⁵⁵Ca in the f7/2–p3/2–p1/2–f5/2 shell model with pairing and quadrupole forces, spin 1/2

⁵⁵Ca is modelled as 15 neutrons outside an inert ⁴⁰Ca core, in the finite basis of the orbits 0f7/2, 1p3/2, 1p1/2 and 0f5/2 at ε = 0, 2.1, 4 and 6.5 MeV. They interact only through pairing of time-reversed states, with G = 0.4 MeV (so that a J = 0 pair in one orbit gains (j + ½)G), and the force −0.06 MeV·(r₁r₂/b²)² P₂(cos θ₁₂) between distinct nucleons, for oscillator orbitals of length b. Bound E, the lowest of the 107 levels with spin I = 1/2.

After allowing for any numerical error, bounds are rounded outwards (lower ones down, upper ones up). Gaps come from the printed numbers.

Some diagonal elements of the interaction V, in MeV:
p3/2–p3/2, J = 0, 2: −1.04, 0.15
p3/2–p1/2, J = 1, 2: 0.24, 0.05
p3/2–f5/2, J = 1…4: −0.18, −0.004, 0.18, −0.05
p1/2–p1/2, J = 0: −0.40
p1/2–f5/2, J = 2, 3: −0.03, 0.17
f5/2–f5/2, J = 0, 2, 4: −1.48, −0.03, 0.14
Between J = 0 pairs in f7/2, p3/2, p1/2, f5/2, V ≈ [−1.89, −1.44, −0.80, −1.43; −1.44, −1.04, −0.91, −1.04; −0.80, −0.91, −0.40, −0.98; −1.43, −1.04, −0.98, −1.48].

Average over all determinants of (f7/2)⁸ (p3/2)⁴ (p1/2)² (f5/2)¹. Pair counts times means of the unrounded V are 28·(−0.0158) for f7/2–f7/2, 32·0.0540 for f7/2–p3/2, 8·0.0058 for f7/2–f5/2, 6·(−0.0523) for p3/2–p3/2, 8·0.1215 for p3/2–p1/2, 4·0.0120 for p3/2–f5/2, 1·(−0.4000) for p1/2–p1/2 and 2·0.0840 for p1/2–f5/2, with a mean of 0 for the other 16 pairs. With Σε = 22.9, this centroid, taken without regard to spin, is 24.71.

H is the sum over 105 pairs of V + (ε₁ + ε₂)/14, whose lowest eigenvalues are at least −4.322 (J = 0), −0.380 (J = 2), −0.185 (J = 4) and −0.125 (J = 2). So E ≥ 105·(−4.322) ≥ −453.81. By Sasaki's bound one pair state holds at most (15 − 1)/2 = 7 pairs, so filling the multiplets gives E ≥ 7·(−4.322) + 35·(−0.380) + 63·(−0.185) ≥ −55.21.

Minimizing ⟨H⟩ over two-body density matrices that obey necessary conditions gives a lower bound. Coupled to good angular momentum, the matrix has 94 entries, with ⟨I²⟩ = 3/4. D, Q and G require ⟨O†O⟩ ≥ 0 for O = aa, a†a† and a†a, and T1 and T2 require ⟨O†O + OO†⟩ ≥ 0 for a†a†a† and a†a†a, in blocks labelled by the rank of O. Where a row's optimum clearly violates a block not yet imposed, one is named.
conditions | blocks, largest size | E ≥ | gap | violated eigenvalue | time
D | 7, 8 | −240.46 | 5676% | G(1): −15 | 30 ms
DQ | 14, 8 | 7.19 | 384% | G(1): −1.4 | 60 ms
DG | 15, 13 | 21.98 | 68% | Q(0): −0.32 | 90 ms
DQG | 22, 13 | 22.68 | 53% | T1(1/2): −0.022 | 0.1 s
+T1 | 31, 28 | 22.73 | 52% | T2(1/2): −0.0069 | 0.3 s
+T2 | 41, 89 | 22.80 | 50% | – | 3 s
From above, diagonalization (1,651 states, 0.4 s) gives 25.16. So 22.80 ≤ E ≤ 25.16 MeV, with the lower bound from the +T2 row, whose own certificate isn't printed. Gaps to that upper bound are shares of 4.68 MeV, the depth of V's lowest eigenvalue.

In the trial state, the DQG certificate's squares make up its gap of 2.48 MeV (G 95%, Q 5%, D under 1%). Of its 8 G blocks, these matter most. Listed, from unrounded values, are the lowest eigenvalue at the DQ optimum, the MeV lost if the block is dropped, its squares' value in the trial state, and the main transitions in its leading square.
block | eigenvalue | loss | value | transitions
(1) | −1.39 | 0.49 | 0.81 | 67% f7/2→f7/2, 10% p1/2→p1/2, 8% f5/2→p3/2
(3) | −0.96 | 0.20 | 0.26 | 68% f7/2→f7/2, 9% p3/2→f7/2, 8% p3/2→p3/2
(2) | −0.96 | 0.091 | 0.95 | 39% f5/2→p3/2, 28% p3/2→f7/2, 9% f7/2→p3/2
(4) | −0.60 | 0.015 | 0.32 | 52% p1/2→f7/2, 18% f5/2→f7/2, 12% p3/2→f7/2

The orbits' occupations (uncertified), and the number of pairs in the fullest J = 0 state:
optimum | f7/2 | p3/2 | p1/2 | f5/2 | pairs
DQ | 6.94 | 3.26 | 1.07 | 3.73 | 7.45
DQG | 7.90 | 3.84 | 1.76 | 1.49 | 1.47
+T1 | 7.89 | 3.82 | 1.70 | 1.60 | 1.54
+T2 | 7.89 | 3.83 | 1.72 | 1.55 | 1.50
diagonalization | 7.94 | 3.91 | 1.01 | 2.14 | 1.31

The lowest level of each of these spins, with the same H, has these two lower bounds and upper bound:
I | DQG | +T2 | E ≤
1/2 | 22.68 | 22.80 | 25.16
3/2 | 22.86 | 23.15 | 26.47
5/2 | 23.23 | 23.75 | 24.10
7/2 | 23.82 | 24.60 | 27.00
9/2 | 24.67 | 25.72 | 27.33
11/2 | 25.81 | 27.11 | 28.81
13/2 | 27.24 | 28.77 | 31.17
These figures can't order I = 1/2 or 3/2 against I = 5/2. Above the I = 5/2 level, I = 7/2 lies at 0.50 to 3.25, I = 9/2 lies at 1.62 to 3.58 and I = 11/2 lies at 3.01 to 5.06 MeV, and I = 13/2 lies above it too.